Casimir inequalities for the spin-1 Heisenberg diamond chain

Each cell n ∈ ℤ has spins aₙ, bₙ and cₙ of length 1 (ħ = 1), and

H = Σₙ [2 (aₙ·bₙ + aₙ·cₙ + bₙ·aₙ₊₁ + cₙ·aₙ₊₁) + 3 bₙ·cₙ].

Bound the ground-state energy per cell, e, in exact rationals by adding angular momenta.

Bounds and percentage ranges are rounded outwards (lower ends down, upper ends up). The gap and percentages come from the printed bounds.

Averaged over n, let x = ⟨aₙ·bₙ + aₙ·cₙ + bₙ·aₙ₊₁ + cₙ·aₙ₊₁⟩/4 and y = ⟨bₙ·cₙ⟩, so that e = 8x + 3y. A block here is two groups of spins, with one coupling inside each and one between them. The pairs in a group of total length A add up to [A(A + 1) − Σs(s + 1)]/2, and groups of lengths A ≥ B have a scalar product in [−B(A + 1), AB]. A block's lowest level, averaged over its images under the lattice's symmetries, is a linear inequality on the means, and a linear program combines these.

Single bonds give x ≥ −2 and y ≥ −2, so e ≥ −16 − 6 = −22.

Blocks of three spins:
- (a₁ + b₁ + c₁)² ≥ 0 puts its three pairs' sum at or above (0 − 3×2)/2, so 2x + y ≥ −3 (the last optimum had −6).
- With b₁ + c₁ of length 0, 1 or 2, 2 a₁·(b₁ + c₁) + b₁·c₁ is at least 0 − 2 = −2, −4 − 1 = −5 or −6 + 1 = −5, so 4x + y ≥ −5 (was −10).
Then e = 2(2x + y) + (4x + y) ≥ −6 − 5 = −11. An optimal point is x = −1, y = −1.

Blocks of four spins:
- With b₁ + c₁ of length 0, 1 or 2, 2 (a₁ + a₂)·(b₁ + c₁) + 3 b₁·c₁ is at least 0 − 6 = −6, −6 − 3 = −9 or −12 + 3 = −9, so 8x + 3y ≥ −9 (was −11).
Then e = (8x + 3y) ≥ −9. An optimal point is x = −3/4, y = −1. Such blocks of five or six gain nothing in x and y alone.

All two-group blocks of up to six among seven consecutive spins (ordered a₁, b₁, c₁, a₂, …), with 9 unknowns, stay at −9.

From above, take products of blocks in which two groups at full length are coupled to their least total spin. The projection theorem gives the moments, and a bond between blocks has their product. Periods of 1, 2 and 3 cells were searched.
- Single spins, repeated every cell: point a₁ up and b₁, c₁ down. Then x = −1 and y = 1, so e ≤ −5.
- Pairs, repeated every two cells: couple a₁ with b₁ to a singlet, so that ⟨a₁·b₁⟩ = −2; likewise c₁ with a₂; likewise b₂ with c₂. Then x = (−2×2 + 6×0)/8 = −1/2 and y = (0 − 2)/2 = −1, so e ≤ −7.
- Up to five spins, repeated every two cells: couple b₁ with c₁ to a singlet, so that ⟨b₁·c₁⟩ = −2; couple a₂ + a₃ (spin 2) with b₂ + c₂ (spin 2) to a singlet, so that, for example, ⟨a₂·b₂⟩ = −3/2. Then x = (4×0 − 4×3/2)/8 = −3/4 and y = (−2 + 1)/2 = −1/2, so e ≤ −15/2 = −7.5.

Numerically, locally translation-invariant density matrices on 7 spins certify e ≥ −8.746 (0.9 s for the best cluster tried), and a matrix-product state of bond dimension 32 certifies e ≤ −8.605 (1 s). The gap between the rational bounds −9 and −15/2 is 1.50, about 17% of |e| ≈ 8.605. By the numerical bounds, the rational lower bound's own error is 16 to 27% of that gap.

The matrix-product state has x = −0.701 and y = −1.000 (uncertified).

With coupling J on the y bonds, e = 8x + Jy. Other blocks then matter too:
- a₂·(b₁ + c₁ + b₂ + c₂) ≥ −1×(4 + 1), so x ≥ −5/4.
- With b₁ + c₁ of length 0, 1 or 2, (a₁ + a₂)·(b₁ + c₁) + 3 b₁·c₁ is at least 0 − 6 = −6, −3 − 3 = −6 or −6 + 3 = −3, so 4x + 3y ≥ −6.

J | optimal x, y | e ≥
0 to 3 | −5/4, 1/3 | −10 + (1/3)J
3 to 6 | −3/4, −1 | −6 − J
6 to 8 | 0, −2 | −2J